The bottom of a frustrated band on an infinite decorated chain of four sites per cell

The operator cᵢ† puts a particle on site i. H is the sum of h over all shifts of the site numbers by multiples of 4. Enclose the lowest one-particle energy E₀ for
  (a) h = (−c₁†c₂ − c₁†c₅ − c₂†c₃ + c₂†c₄ − c₂†c₆ − c₃†c₅ − c₄†c₇ + h.c.) − c₁†c₁ + 2c₂†c₂ + 2c₃†c₃ + 2c₄†c₄
  (b) h = (−c₁†c₂ − 2c₁†c₅ + c₂†c₃ + c₂†c₄ − 2c₂†c₆ − c₃†c₅ − c₄†c₇ + h.c.) + 2c₁†c₁ + c₂†c₂ + c₃†c₃ + 2c₄†c₄
  (c) h = (2c₁†c₂ + 2c₁†c₅ + 2c₂†c₃ − c₂†c₄ − c₂†c₆ − c₃†c₅ − c₄†c₇ + h.c.) + c₂†c₂
  (d) h = (−c₁†c₂ + c₁†c₅ − 2c₂†c₃ − 2c₂†c₄ + c₂†c₆ − 2c₃†c₅ + c₄†c₇ + h.c.) + c₁†c₁ − c₃†c₃

Bounds are rounded outwards (lower ones down, upper ones up). Percentages come from the rounded numbers as printed.

(a) For amplitudes that gain a phase z = exp(ik) per cell, H becomes
  [−1 − z − z⁻¹, −1, −z⁻¹, 0]
  [−1, 2 − z − z⁻¹, −1, 1]
  [−z, −1, 2, −z⁻¹]
  [0, 1, −z, 2]
Making every hopping negative can only lower E₀, as replacing ψ by |ψ| shows. The least ratio Hψ/ψ of any positive ψ is then a lower bound (Barta). With all hoppings negative and z = 1, (7, 3, 2, 1) goes to (−26, −10, −7, −3), so E₀ ≥ −26/7 ≥ −3.72.

With the true signs, and x = cos k in [−1, 1], the leading minors of H + 3.6 are
  −2x + 2.6 ≥ 0.6, least at x = 1
  4x² − 16.4x + 13.56 ≥ 1.16, least at x = 1
  22.4x² − 89.84x + 67.736 ≥ 0.296, least at x = 1
  121.44x² − 470.304x + 350.2016 ≥ 1.3376, least at x = 1
The last is never negative and the others are positive, so by Sylvester's criterion E₀ ≥ −3.6. But det(H + 3.5) = 117x² − 441x + 314.1875 is −9.8125 at x = 1, so a level lies below −3.5.

Hence −3.6 ≤ E₀ ≤ −3.5, a gap of 2.1% of the upper bound's depth below the spectrum's mean (at 5/4). Numerically (uncertified) E₀ ≈ −3.5887, so the upper bound has 89% of the slack.

(b) Now H(z) is
  [2 − 2z − 2z⁻¹, −1, −z⁻¹, 0]
  [−1, 1 − 2z − 2z⁻¹, 1, 1]
  [−z, 1, 1, −z⁻¹]
  [0, 1, −z, 2]
With all hoppings negative and z = 1, (5, 8, 3, 2) goes to (−21, −34, −12, −7), so E₀ ≥ −17/4 = −4.25.

With the true signs, the leading minors of H + 3.9 are
  −4x + 5.9 ≥ 1.9, least at x = 1
  16x² − 43.2x + 27.91 ≥ 0.71, least at x = 1
  78.4x² − 201.68x + 125.959 ≥ 2.679, least at x = 1
  458.56x² − 1138.912x + 685.3381 ≥ 4.9861, least at x = 1
So E₀ ≥ −3.9. But det(H + 3.8) = 441.44x² − 1072.416x + 630.0656 is −0.9104 at x = 1, so a level lies below −3.8.

Hence −3.9 ≤ E₀ ≤ −3.8, a gap of 1.9% of the upper bound's depth below the spectrum's mean (at 3/2). Numerically E₀ ≈ −3.8167, so the lower bound has 83% of the slack.

(c) Now H(z) is
  [2z + 2z⁻¹, 2, −z⁻¹, 0]
  [2, 1 − z − z⁻¹, 2, −1]
  [−z, 2, 0, −z⁻¹]
  [0, −1, −z, 0]
With all hoppings negative and z = 1, (9, 6, 4, 2) goes to (−52, −34, −23, −10), so E₀ ≥ −52/9 ≥ −5.78.

With the true signs, the leading minors of H + 4.6 are
  4x + 4.6 ≥ 0.6, least at x = −1
  −8x² + 13.2x + 21.76 ≥ 0.56, least at x = −1
  −36.8x² + 38.72x + 76.096 ≥ 0.576, least at x = −1
  −137.28x² + 164.912x + 304.1216 ≥ 1.9296, least at x = −1
So E₀ ≥ −4.6. But det(H + 4.5) = −130x² + 151.25x + 270.4375 is −10.8125 at x = −1, so a level lies below −4.5.

Hence −4.6 ≤ E₀ ≤ −4.5, a gap of 2.1% of the upper bound's depth below the spectrum's mean (at 1/4). Numerically E₀ ≈ −4.5857, so the upper bound has 86% of the slack.

(d) Now H(z) is
  [1 + z + z⁻¹, −1, −2z⁻¹, 0]
  [−1, z + z⁻¹, −2, −2]
  [−2z, −2, −1, z⁻¹]
  [0, −2, z, 0]
With all hoppings negative and z = 1, (6, 9, 8, 5) goes to (−31, −50, −43, −26), so E₀ ≥ −50/9 ≥ −5.56.

With the true signs, the leading minors of H + 4.7 are
  2x + 5.7 ≥ 3.7, least at x = −1
  4x² + 20.8x + 25.79 ≥ 8.99, least at x = −1
  14.8x² + 52.96x + 53.823 ≥ 15.663, least at x = −1
  97.56x² + 244.112x + 150.8181 ≥ 4.2661, least at x = −1
So E₀ ≥ −4.7. But det(H + 4.6) = 94.24x² + 223.024x + 124.9456 is −3.8384 at x = −1, so a level lies below −4.6.

Hence −4.7 ≤ E₀ ≤ −4.6, a gap of 2.2% of the upper bound's depth below the spectrum's mean (at 0). Numerically E₀ ≈ −4.6494, so the lower bound has 51% of the slack.